Order of two Bloch levels at R in a tetragonal lattice with space group P4₂/mcm

A particle in the infinite continuum has H = −∇² + V, with

V = 0.4 C₁ + 0.3 C₂ − 0.8 C₃
C₁ = cos x + cos y
C₂ = cos x cos y
C₃ = sin x sin y cos z

The coordinates are the phases bᵢ·r of the cell's reciprocal basis, so ∇² = ∂x² + ∂y² + 0.75∂z², with energies in units of ħ²b₁²/2m. Reciprocal vectors G = (h, j, l) have integer entries, and |G|² = h² + j² + 0.75l².

At Bloch vector k = (1/2, 0, 1/2), sector A is odd under (x, y, z) → (−x, −y, −z) and (x, y, −z). Sector B is even under (x, y, −z), and odd under (−x, −y, −z). Bound their lowest levels, E_A and E_B, and Δ = E_B − E_A.

Bounds are rounded outwards (lower ones down, upper ones up), and each term in a sum's upper bound is rounded up. Percentages, and bounds on Δ for this V, come from the printed numbers.

Term by term V ≥ −(0.4×2 + 0.3×1 + 0.8×1) = −1.9, and subdividing the cell proves V ≥ v = −0.946.

Sector A has symmetrized waves of kinetic energy 0.4375, 1.4375, 1.4375, …, of which ten are needed.

function | kinetic energy t | mean square
f₁ = cos(x/2) sin(z/2) | 0.4375 | 1/4
f₂ = cos(x/2 + y) sin(z/2) | 1.4375 | 1/4
f₃ = cos(x/2 − y) sin(z/2) | 1.4375 | 1/4
f₄ = cos(3x/2) sin(z/2) | 2.4375 | 1/4
f₅ = cos(x/2 + y) sin(3z/2) | 2.9375 | 1/4
f₆ = cos(x/2 − y) sin(3z/2) | 2.9375 | 1/4
f₇ = cos(3x/2 + y) sin(z/2) | 3.4375 | 1/4
f₈ = cos(3x/2 − y) sin(z/2) | 3.4375 | 1/4
f₉ = cos(3x/2 + y) sin(3z/2) | 4.9375 | 1/4
f₁₀ = cos(3x/2 − y) sin(3z/2) | 4.9375 | 1/4

C₁f₁ = (1/2) f₁ + (1/2) f₂ + (1/2) f₃ + (1/2) f₄
C₂f₁ = (1/4) f₂ + (1/4) f₃ + (1/4) f₇ + (1/4) f₈
C₃f₁ = (1/8) f₂ − (1/8) f₃ − (1/8) f₅ + (1/8) f₆ + (1/8) f₇ − (1/8) f₈ − (1/8) f₉ + (1/8) f₁₀
Vf₁ = 0.2 f₁ + 0.175 f₂ + 0.375 f₃ + 0.2 f₄ + 0.1 f₅ − 0.1 f₆ − 0.025 f₇ + 0.175 f₈ + 0.1 f₉ − 0.1 f₁₀

So f₁ has energy θ = 0.4375 + 0.2 = 0.6375, and squared couplings (after normalization) w₂ = 0.175² = 0.030625, w₃ = 0.375² = 0.140625, w₄ = 0.2² = 0.04, w₅ = 0.1² = 0.01, w₆ = 0.1² = 0.01, w₇ = 0.025² = 0.000625, w₈ = 0.175² = 0.030625, w₉ = 0.1² = 0.01 and w₁₀ = 0.1² = 0.01. W = V − v is nonnegative with mean 1.146 in f₁, so Cauchy–Schwarz gives W ≥ |Wf₁⟩⟨Wf₁|/⟨f₁, Wf₁⟩ (Aronszajn). This rank-one term lifts the lowest level of −∇² + v from −0.5085 to at least E, for any E between that and the next level, 0.4915, at which Σ w/(t + v − E) ≤ 1.146²/(E + 0.5085) − 1.146. At E = 0.21 the left side is 0.17125/0.2815 + 0.04/1.2815 + 0.02/1.7815 + 0.03125/2.2815 + 0.02/3.7815 ≤ 0.609 + 0.032 + 0.012 + 0.014 + 0.006 = 0.673 and the right is at least 0.681, so E_A ≥ 0.21. V averages 0 in f₃, so f₁ + u f₃ has energy (0.6375 + 0.75 u + 1.4375 u²)/(1 + u²), and u = −0.4 gives E_A ≤ 0.49.

Sector B starts at t = 0.4375, 1.4375, 1.4375, …, of which ten are needed.

function | t | mean square
g₁ = sin(x/2) cos(z/2) | 0.4375 | 1/4
g₂ = sin(x/2 + y) cos(z/2) | 1.4375 | 1/4
g₃ = sin(x/2 − y) cos(z/2) | 1.4375 | 1/4
g₄ = sin(3x/2) cos(z/2) | 2.4375 | 1/4
g₅ = sin(x/2 + y) cos(3z/2) | 2.9375 | 1/4
g₆ = sin(x/2 − y) cos(3z/2) | 2.9375 | 1/4
g₇ = sin(3x/2 + y) cos(z/2) | 3.4375 | 1/4
g₈ = sin(3x/2 − y) cos(z/2) | 3.4375 | 1/4
g₉ = sin(3x/2 + y) cos(3z/2) | 4.9375 | 1/4
g₁₀ = sin(3x/2 − y) cos(3z/2) | 4.9375 | 1/4

C₁g₁ = −(1/2) g₁ + (1/2) g₂ + (1/2) g₃ + (1/2) g₄
C₂g₁ = −(1/4) g₂ − (1/4) g₃ + (1/4) g₇ + (1/4) g₈
C₃g₁ = (1/8) g₂ − (1/8) g₃ + (1/8) g₅ − (1/8) g₆ − (1/8) g₇ + (1/8) g₈ − (1/8) g₉ + (1/8) g₁₀
Vg₁ = −0.2 g₁ + 0.025 g₂ + 0.225 g₃ + 0.2 g₄ − 0.1 g₅ + 0.1 g₆ + 0.175 g₇ − 0.025 g₈ + 0.1 g₉ − 0.1 g₁₀

Here θ = 0.4375 − 0.2 = 0.2375, and w₂ = 0.025² = 0.000625, w₃ = 0.225² = 0.050625, w₄ = 0.2² = 0.04, w₅ = 0.1² = 0.01, w₆ = 0.1² = 0.01, w₇ = 0.175² = 0.030625, w₈ = 0.025² = 0.000625, w₉ = 0.1² = 0.01 and w₁₀ = 0.1² = 0.01. Now W has mean 0.746, and E = 0.08 lies between −0.5085 and 0.4915. The sum is 0.05125/0.4115 + 0.04/1.4115 + 0.02/1.9115 + 0.03125/2.4115 + 0.02/3.9115 ≤ 0.125 + 0.029 + 0.011 + 0.013 + 0.006 = 0.184, against 0.746²/0.5885 − 0.746 ≥ 0.199, so E_B ≥ 0.08. V averages 0 in g₃, so g₁ + u g₃ has energy (0.2375 + 0.45 u + 1.4375 u²)/(1 + u²), and u = −0.18 gives E_B ≤ 0.20.

So far −0.41 ≤ Δ ≤ −0.01, which already puts B lower. Now let P project on a sector's n functions of least kinetic energy, listed above or not. Ritz's upper bound ignores the rest. Schur's lower bound keeps the couplings to them, but lowers V to −0.946 among them. Aronszajn's lowers W = V + 0.946 ≥ 0 to WP(PWP)⁻¹PW, and also bounds the second level, which Temple's inequality needs.

sector | n | Ritz (upper) | Schur | Aronszajn | Temple | (upper − best lower)/splitting | time
A | 1 | 0.64 | 0.11 | 0.21 | no bound | 152% | 4 ms
A | 3 | 0.481 | 0.423 | 0.427 | 0.284 | 19% | 4 ms
A | 7 | 0.455 | 0.441 | 0.442 | 0.399 | 4.6% | 4 ms
A | 19 | 0.4460 | 0.4445 | 0.4446 | 0.4358 | 0.49% | 5 ms
A | 46 | 0.4447697 | 0.4447628 | 0.4447629 | 0.4446663 | 0.0024% | 9 ms
A | 105 | 0.44476347 | 0.44476343 | 0.44476343 | 0.44476269 | 1.4×10⁻⁵% | 22 ms
B | 1 | 0.24 | 0.06 | 0.08 | −0.41 | 57% | 4 ms
B | 3 | 0.194 | 0.143 | 0.147 | 0.067 | 17% | 4 ms
B | 7 | 0.176 | 0.157 | 0.158 | 0.124 | 6.4% | 4 ms
B | 19 | 0.16210 | 0.16180 | 0.16181 | 0.16027 | 0.10% | 5 ms
B | 46 | 0.1618479 | 0.1618430 | 0.1618430 | 0.1617954 | 0.0017% | 9 ms

Hence −0.28292047 ≤ Δ ≤ −0.28291553, and B is lower. Among all the levels at this k (uncertified), E_A is shared by bands 3 and 4 and E_B is shared by bands 1 and 2.

First-order perturbation theory gives Δ = −0.4. Second order gives 0.6375 − 0.17125/1 − 0.04/2 − 0.02/2.5 − 0.03125/3 − 0.02/4.5 ≈ 0.4234 for A, which is provably too low, by about 7.6% of |Δ|. For B it gives 0.2375 − 0.05125/1 − 0.04/2 − 0.02/2.5 − 0.03125/3 − 0.02/4.5 ≈ 0.1434, which is provably too low, by about 6.5% of |Δ|.

With λV in place of V, the two unrounded second-order sums predict Δ ≈ −0.4 λ + 0.12 λ².

λ | predicted | certified Δ
−1 | 0.520 | [0.471, 0.472]
0.25 | −0.0925 | [−0.0923, −0.0922]
0.5 | −0.170 | [−0.170, −0.169]
1 | −0.280 | [−0.283, −0.282]
2 | −0.320 | [−0.404, −0.403]
4 | 0.320 | [−0.434, −0.433]